Gap at charge neutrality of a Dirac cone in a hexagonal superlattice with plane group p3

In the infinite plane, H = σ·p + U + mσz with p = −i∇ and

U = 0.3 C₁
m = 0.3 + 0.1 C₂
C₁ = cos x + cos y + cos(x − y)
C₂ = sin(3x − y) − sin(2x − 3y) − sin(x + 2y)

The coordinates are the phases of the reciprocal basis vectors b₁ and b₂, the second anticlockwise of the first, and energies are in units of ħ|b₁| times the cone's velocity. Reciprocal vectors G = (h, j) have integer entries, and |G|² = h² + hj + j². Number the bands in order as …, −1, 1, …, continuing from the bare cones. Bound Δ = min E₁(k) − max E₋₁(k).

Bounds, including those on ‖W‖ and |k| below, are rounded outwards (lower ones down, upper ones up). Percentages and bounds on Δ come from the printed numbers.

Subdivision bounds the two entries of W = U + mσz: −0.41 ≤ 0.3 + 0.3 C₁ + 0.1 C₂ ≤ 1.21 and −1.01 ≤ −0.3 + 0.3 C₁ − 0.1 C₂ ≤ 0.61. So ‖W‖ ≤ 1.21.

H has no lowest level, so a truncated matrix A gives no bound by itself. In the window |E| < 0.55, and for |k| ≤ 0.578, an omitted wave keeps a margin d = |G| − 0.578 − 1.21 − 0.55. If every d is positive, the omitted block of H − E has an inverse between ±1/d, even while W is being switched on. So by the Schur complement, with N states kept, bands −1 and 1 lie between levels N/2 and N/2 + 1 of A − R and the same levels of A + R, where R = Σ W|p⟩⟨p|W/d over the omitted states. A bound counts only if it falls inside the window. Where a coarse search puts the edges:

states | least d | E₋₁ at Γ, in A | certified | E₁ at Γ, in A | certified
14 | (√3 − 0.578) − 1.76 ≈ −0.61 | −0.1993 | no bound | 0.2523 | no bound
38 | (√7 − 0.578) − 1.76 ≈ 0.31 | −0.1850 | [−0.230, −0.137] | 0.2483 | [0.199, 0.295]
86 | (√13 − 0.578) − 1.76 ≈ 1.27 | −0.18363 | [−0.18400, −0.18326] | 0.24715 | [0.24698, 0.24733]
170 | (√25 − 0.578) − 1.76 ≈ 2.66 | −0.18371 | [−0.18371, −0.18370] | 0.24720 | [0.24719, 0.24720]

In A, E₋₁ is too low with 14 or 38 states and too high with 86 states, and E₁ is too low with 86 states and too high with 14 or 38 states. The lattice's symmetries, with the spin turned to match, leave 1/3 of the zone, a polygon with corners Γ = (0, 0), M′ = (1/2, −1/2), M = (0, 1/2), K′ = (2/3, −1/3) and K = (1/3, 1/3).

k | bare cones | E₋₁ | E₁
Γ | 0, 0 | [−0.184, −0.183] | [0.247, 0.248]
M′ | −0.50, 0.50 | [−0.347, −0.346] | [0.460, 0.461]
K | −0.58, 0.58 | [−0.362, −0.361] | [0.472, 0.473]
K′ | −0.58, 0.58 | [−0.361, −0.360] | [0.466, 0.467]

A is affine in k. On a triangle, the top Ritz value of A + R in the centre's states up to band −1 is convex, and so greatest at a corner. Six triangles give E₋₁ ≤ −0.119:

corners | top Ritz value there
Γ, M, (1/6, 1/6) | −0.119, −0.323, −0.267
Γ, (1/3, −1/6), K | −0.119, −0.235, −0.310
Γ, M′, (1/3, −1/6) | −0.119, −0.323, −0.266
(1/6, 1/6), M, K | −0.264, −0.329, −0.348
(1/3, −1/6), M′, K′ | −0.264, −0.329, −0.347
(1/3, −1/6), K′, K | −0.252, −0.324, −0.290

For E₁, add to A − R a large multiple of the projector on the centre's states up to band −1. By its rank, the least eigenvalue is still at most the level that bounds E₁. That is concave, and so least at a corner. Six triangles give E₁ ≥ 0.179:

corners | least eigenvalue there
Γ, M, (1/6, 1/6) | 0.179, 0.432, 0.340
Γ, (1/3, −1/6), K | 0.179, 0.306, 0.408
Γ, M′, (1/3, −1/6) | 0.179, 0.432, 0.340
(1/6, 1/6), M, K | 0.338, 0.441, 0.454
(1/3, −1/6), M′, K′ | 0.337, 0.441, 0.448
(1/3, −1/6), K′, K | 0.324, 0.420, 0.386

Conversely, E₋₁ ≥ −0.1837081 at Γ and E₁ ≤ 0.2471973 there too, so Δ ≤ 0.4309054. The slack is the distance to that, as a share of its size. Now bisect the worst cell repeatedly, each half keeping its parent's bound if that is better.

triangles | max E₋₁ ≤ | min E₁ ≥ | Δ ≥ | slack | time
6 + 6 | −0.119 | 0.179 | 0.298 | 31% | 0.6 s
24 + 24 | −0.1820 | 0.2454 | 0.4274 | 0.81% | 2.8 s
100 + 100 | −0.1837036 | 0.2471931 | 0.4308967 | 0.0020% | 12 s

So 0.4308967 ≤ Δ ≤ 0.4309054. Discarding the cells whose bounds rule them out puts the maximum within 0.0046 of Γ and the minimum within 0.0046 of Γ, up to symmetry.